Bounds from closed walks for the Hubbard model on a branched chain with five sites per cell at n = 1

Spin-½ electrons move on an infinite one-dimensional lattice with sites A, B, C, D and E in each cell. Each cell's bonds, with the far end's cell offset in brackets, are of three types:
  α: A–C, A–D, with t = 1
  β: B–E, with t = 1
  γ: D–E, E–C(1), with t = 2
Coordination numbers are 2 for A, C and D, 1 for B, and 3 for E.

  H = −Σ_bonds t T_ij + Σ_sites U d_i,

with T_ij = Σ_σ (c†_iσ c_jσ + h.c.), n_i = n_i↑ + n_i↓ and d_i = n_i↑ n_i↓. Here U = 16. There is n = 1 electron per site, and e is the ground-state energy per site. What do closed walks prove about e and ⟨d⟩?

Bounds are rounded outwards (lower ones down, upper ones up). Gaps come from the printed bounds, as does the percentage after “at least”, which is rounded down.

The Langer–Mattis bound. The lattice is bipartite, with A and E on one side and B, C and D on the other, so averaging over particle–hole conjugation makes every ⟨n_iσ⟩ = ½. Then b_iσ = (2n_i,−σ − 1)c_iσ has {b, b†} = 1 and ⟨{c, b†}⟩ = 0, so c and b obey Pauli's principle as two orbitals would. Since d = (c†b + b†c)/4 + n_σ/2, H is quadratic in them apart from U/4 per site, and a level ε of the hopping matrix gives the block [[ε, 2], [2, 0]] for each spin. Filling the negative levels gives
  e ≥ 4 − avg √(ε² + 16),
where avg is the mean over that matrix's spectrum. The Fermi sea in a staggered magnetic field ±Δ has ⟨d_i⟩ = ¼ − m_i², m_i being its staggered shift of ⟨n_i↑⟩. With |U|m² ≥ 2Δm − Δ²/|U|,
  e ≤ 4 + Δ²/16 − avg √(ε² + Δ²).

At wave number k the levels solve ε⁵ − 11ε³ + (10 − 8 cos k)ε = 0. Let w count the walks of j steps to each site, weighted by the product of their t. Then Σw², averaged over the start, is M_2j = avg ε^2j.
  From A, by j:
    1: 1 on C, D. Σw² = 2.
    2: 2 on E(−1), A, E. Σw² = 12.
    3: 6 on C, D; 4 on D(−1), C(1); 2 on B(−1), B. Σw² = 112.
    4: 22 on E(−1), E; 12 on A; 4 on A(−1), A(1). Σw² = 1144.
    5: 56 on C, D; 48 on D(−1), C(1); 22 on B(−1), B; 4 on C(−1), D(1). Σw² = 11880.
    6: 230 on E(−1), E; 112 on A; 52 on A(−1), A(1); 8 on E(−2), E(1). Σw² = 123880.
  From B, by j:
    1: 1 on E. Σw² = 1.
    2: 2 on D, C(1); 1 on B. Σw² = 9.
    3: 9 on E; 2 on A, A(1). Σw² = 89.
    4: 20 on D, C(1); 9 on B; 2 on C, D(1). Σw² = 889.
    5: 89 on E; 22 on A, A(1); 4 on E(−1), E(1). Σw² = 8921.
    6: 200 on D, C(1); 89 on B; 30 on C, D(1); 8 on D(−1), C(2); 4 on B(−1), B(1). Σw² = 89881.
  From C (and likewise D), by j:
    1: 2 on E(−1); 1 on A. Σw² = 5.
    2: 5 on C; 4 on D(−1); 2 on B(−1); 1 on D. Σw² = 46.
    3: 20 on E(−1); 6 on A; 4 on A(−1); 2 on E. Σw² = 456.
    4: 46 on C; 44 on D(−1); 20 on B(−1); 10 on D; 4 on C(−1), C(1); 2 on B. Σw² = 4588.
    5: 200 on E(−1); 56 on A; 48 on A(−1); 30 on E; 8 on E(−2); 4 on A(1). Σw² = 46420.
    6: 456 on C; 448 on D(−1); 200 on B(−1); 116 on D; 64 on C(−1), C(1); 30 on B; 16 on D(−2); 8 on B(−2); 4 on D(1). Σw² = 471524.
  From E, by j:
    1: 2 on D, C(1); 1 on B. Σw² = 9.
    2: 9 on E; 2 on A, A(1). Σw² = 89.
    3: 20 on D, C(1); 9 on B; 2 on C, D(1). Σw² = 889.
    4: 89 on E; 22 on A, A(1); 4 on E(−1), E(1). Σw² = 8921.
    5: 200 on D, C(1); 89 on B; 30 on C, D(1); 8 on D(−1), C(2); 4 on B(−1), B(1). Σw² = 89881.
    6: 889 on E; 230 on A, A(1); 80 on E(−1), E(1); 8 on A(−1), A(2). Σw² = 909049.
So M_2 = (2 + 1 + 2 × 5 + 9)/5 = 4.4, M_4 = (12 + 9 + 2 × 46 + 89)/5 = 40.4, M_6 = (112 + 89 + 2 × 456 + 889)/5 = 400.4, M_8 = (1144 + 889 + 2 × 4588 + 8921)/5 = 4026, M_10 = 40704.4 and M_12 = 413171.6.

In x = ε², the square root has negative even derivatives and positive odd ones. So Gauss's quadrature overestimates its mean, and Radau's, with an extra node at x = 0, underestimates it.
  One Gauss node, at M_2: e ≥ 4 − √(4.4 + 16) ≥ −0.5167.
  One Radau node, at M_4/M_2 = 101/11 with weight M_2²/M_4 = 242/505, and Δ = 7.7: 4 + 3.705625 − (263/505) × 7.7 − (242/505)√(101/11 + 59.29) gives e ≤ −0.2698.
More nodes are zeros of the orthogonal polynomials P_(j+1) = εP_j − a_j P_(j−1), with a_j = 4.4, 263/55, 4050/2893, 137126/106515, ≈3.1264, ≈5.5361. Numbers marked ≈ are rounded from exact fractions, which the later steps use. Each sum is of weight × square root, and its bound is certified from unrounded values.
  Gauss, to M_6: 263x² − 2783x + 1620 = 0 at 0.61822 and 9.96352; 0.59533 × 4.07655 + 0.40467 × 5.09544 ≈ 4.48886, so e ≥ −0.4889.
  Radau, to M_8, Δ = 7.7: 405x² − 4807x + 7282 = 0 at 1.78260 and 10.08654; 0.34238 × 7.70000 + 0.26892 × 7.81490 + 0.38870 × 8.32926 ≈ 7.97549, so e ≤ −0.2698.
  Gauss, to M_10: 6233x³ − 93467x² + 318274x − 120032 = 0 at 0.42984, 4.41267 and 10.15300; 0.54519 × 4.05337 + 0.07875 × 4.51804 + 0.37606 × 5.11400 ≈ 4.48882, so e ≥ −0.4889.
  Radau, to M_12, Δ = 7.7: 3751x³ − 77014x² + 438009x − 445610 = 0 at 1.29266, 8.82434 and 10.41460; 0.28688 × 7.70000 + 0.30982 × 7.78349 + 0.12620 × 8.25314 + 0.27710 × 8.34893 ≈ 7.97549, so e ≤ −0.2698.
Walks of 16, 24 or 32 steps give −0.4889 ≤ e ≤ −0.2698, in <0.1 s. By Radau's rule the lower formula is at most −0.4888.

Anderson's bound instead spreads one cell of H − μN over equivalent terms of an operator h on the sites A0 B0 D0 E0 A1 C1, numbered from 1, and takes its lowest level over all particle numbers. Sites are named by position, so B1 is site B of cell 1. The best weights, at μ = 8, round to
  h = −2(T_13 + T_56)/2 − T_24 − 4(T_34 + T_46)/2 + 16(d_1 + d_5)/2 + 16 d_2 + 32(d_3 + d_6)/2 + 16 d_4 − 8(n_1 + n_5)/2 − 8 n_2 − 16(n_3 + n_6)/2 − 8 n_4.
With 0, 1, 2, … electrons the lowest levels are about 0.00, −11.06, −20.20, −27.96, −34.09, −38.17, −41.946, −38.17, −34.09, −27.96, −20.20, −11.06, 0.00. The proved minimum gives e ≥ [−41.9461 + 8 × 5]/5 ≥ −0.3893.
Below, U varies, and the best bounds' gap is relative to |upper bound|.
U | Langer–Mattis | cluster | upper bound | gap
4 | −1.0883 | −1.0639 | −0.8598 | 24%
8 | −0.7906 | −0.6970 | −0.5115 | 36%
16 | −0.4889 | −0.3893 | −0.2698 | 44%
32 | −0.2659 | −0.2013 | −0.1368 | 47%
64 | −0.1363 | −0.1015 | −0.0686 | 48%
The cluster is better in every row. At large U the two formulas tend to −8.8/|U| and −4.4/|U|.

At U = 16, a matrix-product state of bond dimension 100 improves the upper bound to −0.3578, so at least 40% of the gap between the two 32-step bounds lies on the upper side. Thus −0.3893 ≤ e ≤ −0.3578. The lower bound comes from the cluster, as worked above. Since e is concave in U with slope ⟨d⟩, the chord to U = 32 gives ⟨d⟩ ≥ (−0.2013 + 0.3578)/16 ≥ 0.009, and that to U = 8 gives ⟨d⟩ ≤ (−0.3578 + 0.6970)/8 ≤ 0.043. Uncertified, the lower formula's slope is 0.025, and the best trial state has 0.020.